The 5gσ level of FBe¹²⁺ at R = 2.5 bohr

An electron in ℝ³ has H = −½Δ − 9/r_A − 4/r_B in atomic units, with A and B fixed 2.5 apart. In ξ = (r_A+r_B)/2.5 and η = (r_B−r_A)/2.5, 5gσ has axial angular momentum m = 0, no node in ξ and 4 nodes in η. We enclose the 5gσ eigenvalue E.

Bounds are rounded outwards (lower ones down, upper ones up). Gaps and percentages come from the printed numbers, unless stated otherwise.

At R = 0 the level is the 5g state of charge 13, at −169/50. 1sσ, 2pσ, 3dσ, 4fσ and 5gσ never cross, so at large R they end at −81/2 (n = 1 on A), −81/8 (n = 2 on A), −8 (n = 1 on B), −9/2 (n = 3 on A) and −81/32 (n = 4 on A), 5gσ with parabolic numbers n₁ = 0, n₂ = 3.

With E = −(8/25)p², 2r_Ar_B(H−E) splits into
X = −∂(ξ²−1)∂ + p²(ξ²−1) − 32.5ξ on ξ > 1 and Y = −∂(1−η²)∂ + p²(1−η²) − 12.5η on |η| < 1.
Let α be X's lowest eigenvalue, and β Y's fifth. Both grow with p, and they cancel at the p of 5gσ. So any p and λ with α ≥ λ ≥ −β prove E ≥ −(8/25)p², and the reverse inequalities prove the reverse.

For a lower bound take p = 3.92 and λ = −28.7, and put ν = 32.5/2p = 1625/392 and x = 7.84(ξ−1). Expand in Laguerre functions, f = e^(−x/2) Σ cₖLₖ(x). X is the diagonal 15.68(k+1/2) − ν(ν−1) − 32.5, plus D†D with D = x d/dx + x/2 − 1233/392. D†D is a sum of squares that link neighbouring k. Dropping the squares that reach k ≥ 3 can only lower X + 28.7. It leaves a diagonal tail ≥ 38.0 and this form, exact in the proof and rounded here:
−8.999c₀² + 6.681c₁² + 22.36c₂² + (3.145c₀ + c₁)² + (2.145c₁ + 2c₂)².
Gaussian elimination, here and below on the exact form, gives the pivots 0.895 (c₀), 1.22 (c₁), 11.3 (c₂). Each negative one counts an eigenvalue under λ, and with no negative pivot, α ≥ −28.7.

On series Σ (2l+1)uₗPₗ(η) of Legendre polynomials, Y − 28.7 has the form Σ [(2l+1)(l²+l−41.2)uₗ² + 12.5(l+1)(uₗ−uₗ₊₁)² + 15.3664(l+1)(l+2)(uₗ−uₗ₊₂)²/(2l+3)]. Dropping the squares that reach l ≥ 10 leaves a tail ≥ 68.8 and this symmetric 10×10 band matrix:
l | diagonal | to l+1 | to l+2 | pivot
0 | −18.46 | −12.5 | −10.24 | −18.5
1 | −61.66 | −25 | −18.44 | −53.2
2 | −76.91 | −37.5 | −26.34 | −65.1
3 | −64.31 | −50 | −34.15 | −42.9
4 | −10.05 | −62.5 | −41.91 | 33.1
5 | 98.09 | −75 | −49.65 | 92.8
6 | 272.2 | −87.5 | −57.37 | 73.0
7 | 524.2 | −100 | −65.08 | 190
8 | 793.5 | −112.5 | – | 499
9 | 1105 | – | – | 1012
With 4 negative pivots, β ≥ 28.7 and E ≥ −(8/25)(3.92)² ≥ −4.918.

For an upper bound keep every square, but set the coefficients with k ≥ 3 or l ≥ 10 to zero, which can only raise α and β. At p = 3.9, λ = −28.72 and ν = 25/6, X + 28.72 gives
−9.174c₀² + 6.426c₁² + 22.03c₂² + (3.167c₀ + c₁)² + (2.167c₁ + 2c₂)² + (1.167c₂)²,
with pivots 0.853 (c₀), 0.369 (c₁), −23.5 (c₂), so α < −28.72. Y − 28.72 gives Σ [(2l+1)(l²+l−41.22)uₗ² + 12.5(l+1)(uₗ−uₗ₊₁)² + 15.21(l+1)(l+2)(uₗ−uₗ₊₂)²/(2l+3)]:
l | diagonal | to l+1 | to l+2 | pivot
0 | −18.58 | −12.5 | −10.14 | −18.6
1 | −61.91 | −25 | −18.25 | −53.5
2 | −77.39 | −37.5 | −26.07 | −65.7
3 | −64.99 | −50 | −33.8 | −43.8
4 | −10.92 | −62.5 | −41.48 | 31.6
5 | 97.02 | −75 | −49.14 | 87.5
6 | 270.9 | −87.5 | −56.78 | 54.7
7 | 522.8 | −100 | −64.42 | 60.2
8 | 864.6 | −112.5 | – | −317
9 | 1308 | – | – | 1720
With 5 negative pivots, β < 28.72 and E < −4.867.

Keeping N Laguerre and L Legendre terms, and tuning p, gives these bounds on E. The spreads are the distances between the two bounds on α, and on β, at the true p.
N | L | α spread | β spread | lower | upper | gap/(−E) | time
0 | 0 | – | – | −51.5 | none | – | 5 ms
2 | 6 | 0.4 | 3 | −5.44 | −4.50 | 19% | 7 ms
3 | 8 | 0.002 | 0.4 | −5.01 | −4.86 | 3.1% | 8 ms
3 | 10 | 0.002 | 0.005 | −4.8807 | −4.8784 | 0.047% | 8 ms
4 | 12 | 3×10⁻⁷ | 2×10⁻⁵ | −4.8786483 | −4.8786430 | 0.00011% | 9 ms
4 | 14 | 3×10⁻⁷ | 2×10⁻⁸ | −4.878643305 | −4.878643218 | 1.8×10⁻⁶% | 9 ms
The first row, with no squares, solves 2p + 16.25/p − 264.0625/p² = 25. With long cuts but one whole group of squares omitted, the bound is −13.6 without p²(1−η²) (179% too low), −9.40 without 12.5(1−η) (93% too low) and −6.86 without D†D (41% too low).

Uncertified, the eigenfunctions of X and Y for 5gσ have ⟨ξ⟩ = 1.218, ⟨ξ²⟩ = 1.527, ⟨η⟩ = −0.140 and ⟨η²⟩ = 0.467. So ⟨1/r_A⟩ = (4/5)(1.218 − 0.140)/(1.527 − 0.467) = 0.814, ⟨1/r_B⟩ = (4/5)(1.218 + 0.140)/(1.527 − 0.467) = 1.02. Their unrounded values give ⟨−½Δ⟩ = 6.55 and, by the virial theorem, dE/dR = −0.67.

Changing the number of η nodes from 4, cuts that reach a gap of 0.01% before rounding give:
level | ξ, η nodes | p | N | L | E
1sσ | 0, 0 | 11 | 2 | 13 | [−42.103, −42.099]
2pσ | 0, 1 | 6.1 | 3 | 12 | [−11.972, −11.971]
3dσ | 0, 2 | 6.0 | 3 | 9 | [−11.619, −11.617]
4fσ | 0, 3 | 4.7 | 3 | 11 | [−7.1068, −7.1065]
5gσ | 0, 4 | 3.9 | 4 | 11 | [−4.8788, −4.8786]
6hσ | 0, 5 | 2.9 | 5 | 11 | [−2.7705, −2.7704]